Relaxation rate of a birth–death process with self-repressed production

A count n = 0, 1, 2, … rises by one at rate b(n) = 20/(n + 2) (self-repressed production) and falls by one at rate d(n) = 0.5n + 4n²/(n² + 9) (decay + sigmoidal predation). Bound the generator's gap Δ, with no cut-off on n.

Bounds are rounded outwards (lower ones down, upper ones up), and the constant B in Hardy's inequality is rounded up. Percentages come from the printed bounds.

For any observable f, the differences f(n+1) − f(n) decay under a tridiagonal matrix whose row n is −d(n), a(n) = b(n) + d(n+1), −b(n+1). Constants drop out, so its lowest level is Δ. A positive trial vector with successive ratios v(n) gives Chen's Barta-type bound Δ ≥ inf κ(n), κ = a(n) − d(n)/v(n−1) − b(n+1)v(n).
With v = 1, κ = (n⁶ + 7n⁵ + 75n⁴ + 349n³ + 1846n² + 2502n + 4572)/[2(n + 2)(n + 3)(n² + 9)(n² + 2n + 10)], and runs 127/30, 3.00, 59/26, 1.73, 1.36, 1.12, …. Its infimum is the limit n → ∞, so Δ ≥ 1/2.
With v = 5/4, κ = (n⁷ + 20n⁶ + 76n⁵ + 508n⁴ + 1385n³ + 7468n² + 6750n + 13860)/[10(n + 2)(n + 3)(n² + 9)(n² + 2n + 10)], and runs 77/30, 1.927, 1.715, 1.593, 1.555, 1.579, 1.642, …. Its least value is at n = 4, so Δ ≥ 1.55.

From π(n+1)/π(n) = b(n)/d(n+1), the equilibrium π runs 0.0056, 0.063, 0.187, 0.267, 0.234, 0.144, 0.066, 0.024, 0.0071, …, with median 3. Hardy's inequality gives Δ ≥ 1/(4B), where B is the largest product of a tail's probability and the resistance Σ1/(πb) between it and the median. From the unrounded π, the largest on each side are 0.2553 × 1.069 for n ≤ 2 and 0.2431 × 2.216 for n ≥ 5. So Δ ≥ 1/(4 × 0.539) ≥ 0.463.

To force κ ≥ x, take p(n) = b(n+1)v(n) from the pivots p(n) = a(n) − x − b(n)d(n)/p(n−1). Long values of b, d and a are shown to five digits, but used unrounded:
n | b | d | a | p at x = 1.62, rounded down | at 1.64, up
0 | 10 | 0 | 10.9 | 9.28 | 9.26
1 | 20/3 | 0.9 | 347/39 | 6.63 | 6.61
2 | 5 | 29/13 | 8.5 | 5.19 | 5.18
3 | 4 | 3.5 | 8.56 | 4.24 | 4.22
4 | 10/3 | 4.56 | 895/102 | 3.56 | 3.54
5 | 20/7 | 185/34 | 317/35 | 3.07 | 3.03
6 | 2.5 | 6.2 | 272/29 | 2.71 | 2.63
7 | 20/9 | 399/58 | 6392/657 | 2.46 | 2.28
8 | 2 | 548/73 | 10.1 | – | 1.88
9 | 20/11 | 8.1 | 10.488 | – | 1.02
10 | 5/3 | 945/109 | 4247/390 | – | −4.91
As p(7) ≥ (6/5)b(8), continue with v = 6/5. Then κ(8 + j) − 1.62 ≥ (25j⁷ + 1439j⁶ + 34195j⁵ + 432125j⁴ + 3078310j³ + 11905646j² + 21143340j + 9208800)/[300(j + 11)(j + 10)(j² + 16j + 73)(j² + 18j + 90)] ≥ 0, so Δ ≥ 1.62. The pivot −4.91 shows that a finite block has a level at or below 1.64, so Δ ≤ 1.64.

The same two tests, with x optimized:
pivots kept | tail v | Δ ≥ | Δ ≤ | width over the best upper bound | seconds
2 | 5/4 | 1.555 | 7.26 | 350% | 0.3
4 | 5/4 | 1.555 | 3.41 | 114% | 0.3
6 | 5/4 | 1.610 | 2.10 | 30% | 0.3
8 | 6/5 | 1.6279 | 1.715 | 5.3% | 0.3
10 | 7/6 | 1.62983 | 1.6387 | 0.54% | 0.3
12 | 8/7 | 1.62994 | 1.63041 | 0.029% | 0.3
14 | 9/8 | 1.62994 | 1.62997 | 0.0018% | 0.3

So 1.62994 ≤ Δ ≤ 1.62997, a width of 0.0018% of the upper bound. Hardy reaches 28% of that bound, and v = 5/4 reaches 95%. The test function n has ⟨b⟩/Var n ≈ 3.906/2.254, about 1.06 times that bound (uncertified).